Relaxation of a shock in a biased exclusion process with up to 2 particles a site

A particle hops from a site with a to a neighbour with b at rate u(a)v(b) times 25/26 to the right and 1/26 to the left, where u(1…2) = 2, 3 and v(0…1) = 3, 2. Detailed balance makes minus the generator similar to a symmetric H = Σhᵢ on the infinite chain. Bound Δ, the infimum of its positive spectrum over finite changes to the empty chain, the full chain and the kink that is empty on the left and full on the right.

All bounds are rounded outwards (lower ones down, upper ones up). The percentage width comes from the printed bounds, as does the percentage after “at least”, which is rounded down.

By occupations, minus the generator has these nonzero blocks on one bond:
01 10 (and 1 more with this spectrum): [[3,−3], [−75,75]]/13, eigenvalues 0, 6
02 11 20: [[9,−9,0], [−100,104,−4], [0,−225,225]]/26, characteristic polynomial x(676x² − 8788x + 24561), eigenvalues 0, 4.07, 8.93
The largest eigenvalue of any block is at most 9. The slowest blocks on two bonds are
001 010 100 (and 1 more with this spectrum): [[3,−3,0], [−75,78,−3], [0,−75,75]]/13, eigenvalues 0, 63/13, 93/13
002 011 020 101 110 200 (and 1 more with this spectrum): [[9,−9,0,0,0,0], [−100,110,−4,−6,0,0], [0,−225,234,0,−9,0], [0,−150,0,156,−6,0], [0,0,−100,−150,254,−4], [0,0,0,0,−225,225]]/26, eigenvalues 0, 3.67, 6.26, 7.82, 9, …
012 021 102 111 120 201 210: [[12,−6,−6,0,0,0,0], [−150,159,0,−9,0,0,0], [−150,0,159,−9,0,0,0], [0,−100,−100,208,−4,−4,0], [0,0,0,−225,231,0,−6], [0,0,0,−225,0,231,−6], [0,0,0,0,−150,−150,300]]/26, eigenvalues 0, 5.27, 159/26, 7.44, 231/26, …

Upper bounds. A lone particle or hole has the band w(1 − (5/13)cos k), with w = 6, so Δ ≤ 48/13. A kink's sector has exactly one zero mode, so by min–max the second level of any truncation is at least Δ. The configurations …0022…, …001122…, …0010122…, …002022…, …0012122… give [[9,−9,0,0,0], [−100,116,−6,−4,−6], [0,−150,168,0,0], [0,−225,0,243,0], [0,−150,0,0,168]]/26, whose lowest level is about 0.00493 and whose second is at most 3.68. A droplet, a few particles in the empty chain or holes in the full one, has no zero mode, so its first level counts. It is taken up to translation, at k = 0. Keeping more and more configurations, and leaving out sectors that repeat a last bound:
sector of | configurations kept | Δ ≤ | seconds, including any abandoned larger truncations
…0022… | 5, 19, 147 | 3.68, 3.270, 3.23629 | 0.7
…00122… | 6, 22, 164 | 5.09, 4.13, 3.83 | 0.7
…00200… | 3, 5, 9, 15, 31 | 6.70, 6.57, 6.56, 6.56, 6.56 | 0.05
…002100… | 8, 19, 53, 134, 526 | 7.89, 7.85, 7.85, 7.85, 7.85 | 1

Lower bounds. Let εₘ be the least nonzero level of m consecutive terms with open ends. Terms more than 1 apart commute, so their products are ≥ 0, and ‖h‖ ≤ 9. Squaring the block and adding its translates, as Knabe did, then gives Δ ≥ (mεₘ − 9)/(m − 1). Gosset and Mozgunov's weights j(m + 1 − j) on the terms give (28/27)(ε₆ − 27/28) at m = 6. More flexibly, a semidefinite program makes Σᵢⱼhᵢhⱼ/(m − |i − j|) − γΣhᵢ/m + Y⊗1 − 1⊗Y ≥ 0 on the block, where Y acts on the excited states of m − 1 terms, within each class of strings that they connect. Over all translates Y cancels and only distant products are missing, so H² ≥ γH and Δ ≥ γ.
m | largest matrix | εₘ ≥ | particles in it | Knabe | Gosset–Mozgunov | unknowns in Y | γ | seconds
2 | 7 | 3.673 | 2 | none | none | 5 | 3.211 | 0.03
3 | 19 | 3.387 | 4 | 0.5805 | 0.954 | 57 | 3.2265 | 0.06
4 | 51 | 3.325 | 4 | 43/30 | 1.81 | 513 | 3.23555 | 0.3
5 | 141 | 3.272 | 6 | 46/25 | 2.1725 | 4355 | 3.23585 | 19
6 | 393 | 3.258 | 6 | 2.1096 | 2.37 | – | not run | 0.5

What mattered at m = 4. Each version of that inequality is limited by a worst block state (uncertified), whose products at distance 0, 1, … add up to about the best γ, in units of its energy. With Y = 0 it has 8, 42, 42, 8% of its energy on successive terms (averaged over degenerate states), whereas Y forces equal shares.
version | % of its energy in the leading parts of h, by particles n on the bond | products by distance | γ
Y = 0 | n = 2: 66, n = 1: 17, n = 3: 17 | 4.728, −1.843, 0.004, ≈0 | 2.88
no products beyond distance 1 | n = 2: 64, n = 1: 18, n = 3: 18 | 4.755, −1.532 | 3.222
full | n = 2: 64, n = 1: 18, n = 3: 18 | 4.754, −1.521, 0.003, ≈0 | 3.23555

So 3.23585 ≤ Δ ≤ 3.23629, a width of 0.014% of the upper bound. The sector of …0022… therefore has a level at least 12% below the lone particle's and hole's bands.